Four electrons on a sphere around a monopole

Four electrons move on a continuous sphere of radius R = 0.5 bohr, pierced evenly by four flux quanta (all Landau levels, no Zeeman term). In units of R and ħ²/mR², and with kinetic momenta π, H = Σ½πᵢ² + ΣV over six pairs, with V = 0.5/r along the chord r. E is the lowest level with S = 1, L = 4.

Bounds are rounded outwards (lower ones down, upper ones up). Gaps come from the printed numbers.

Shells l = 2, 3, 4, 5, … have energies 1, 4, 8, 13, … This symmetry first occurs in the configuration (2)⁴, and has 1, 8, 14, 8, 13, 33, 11, … multiplets at kinetic energies 4, 7, 10, 11, 13, 14, 16, … So r ≤ 2 gives E ≥ 4 + 6 × 0.25 = 5.5.

In Legendre polynomials 1/r = ΣPₖ and r = 4/3 − (4/5)P₁ − (4/21)P₂ − (4/45)P₃ − (4/77)P₄ − … By exchange symmetry and angular momentum J, that state and the first of some other symmetries have these numbers of pairs.
pair | J | ⟨1/r⟩ = ⟨P₀⟩ + ⟨P₁⟩ + … | ⟨r⟩ | S = 1, L = 4 | S = 1, L = 5 | S = 0, L = 3 | S = 2, L = 2
(2)², antisymmetric | 1 | 1 − 5/9 + 1/7 + 0 − 1/189 = 110/189 | 520/297 | 11/10 | 3/5 | 3/2 | 9/5
(2)², antisymmetric | 3 | 1 + 0 − 8/49 − 5/196 − 1/1764 = 715/882 | 2210/1617 | 29/10 | 17/5 | 3/2 | 21/5
(2)², symmetric | 2 | 1 − 1/3 − 3/49 + 2/49 + 1/441 = 286/441 | 2600/1617 | 9/14 | 2/7 | 3/2 | 0
(2)², symmetric | 4 | 1 + 4/9 + 4/49 + 1/196 + 1/15876 ≈ 1.5312 | 0.96177 | 19/14 | 12/7 | 3/2 | 0
For S = 1, L = 4, first order is 4 + 0.5 × (0.6402 + 2.3509 + 0.4169 + 2.0781), so E ≤ 6.744. Bazley's V ≥ Π(ΠV⁻¹Π)⁻¹Π, with Π projecting on this configuration, puts 1/⟨r⟩ for ⟨1/r⟩, giving 4 + 0.5 × (0.6283 + 2.1219 + 0.3998 + 1.4111) ≈ 6.281. The untouched levels start at 7, so E ≥ 6.280.

Projecting V + c on all products under a kinetic cut leaves the others above cut − 6c. For example 1/(V + 2.8) ≈ 0.308 − 0.0358P₁ − 0.0279P₂ − 0.0226P₃ − … Against Rayleigh–Ritz there, relative to the Coulomb shift 2.66:
cut | multiplets | c | lower | upper | gap | time
10 | 9 | 0.5 | 6.492 | 6.687 | 7.3% | 40 ms
14 | 44 | 1.2 | 6.559 | 6.669 | 4.1% | 0.18 s
19 | 146 | 2 | 6.590 | 6.659 | 2.6% | 0.61 s
24 | 323 | 2.8 | 6.603 | 6.656 | 2.0% | 7.5 s (with set-up for all rows)
At the last cut c = 0 would give 6.563. Altogether 6.603 ≤ E ≤ 6.656. In the trial state's main configurations, the projected (and trial) state has weight 0.984 (0.980) in (2)⁴, 0.013 (0.016) in (2)³(3) and 0.002 (0.002) in (2)²(3)², and its pairs average P₁ ≈ −0.070 (−0.072), P₂ ≈ −0.051 (−0.054) and P₃ ≈ −0.012 (−0.014).

The same method encloses those other symmetries' lowest levels.
symmetry | first in | first order | lowest level | against E
S = 1, L = 5 | (2)⁴ | 4 + 0.5 × (0.3492 + 2.7562 + 0.1853 + 2.6249) ≈ 6.958 | [6.769, 6.847] | 0.113 to 0.244 above
S = 0, L = 3 | (2)⁴ | 4 + 0.5 × (0.8730 + 1.2160 + 0.9728 + 2.2968) ≈ 6.679 | [6.527, 6.595] | 0.008 to 0.129 below
S = 2, L = 2 | (2)⁴ | 4 + 0.5 × (1.0476 + 3.4048) ≈ 6.226 | [6.2105, 6.2137] | 0.3893 to 0.4455 below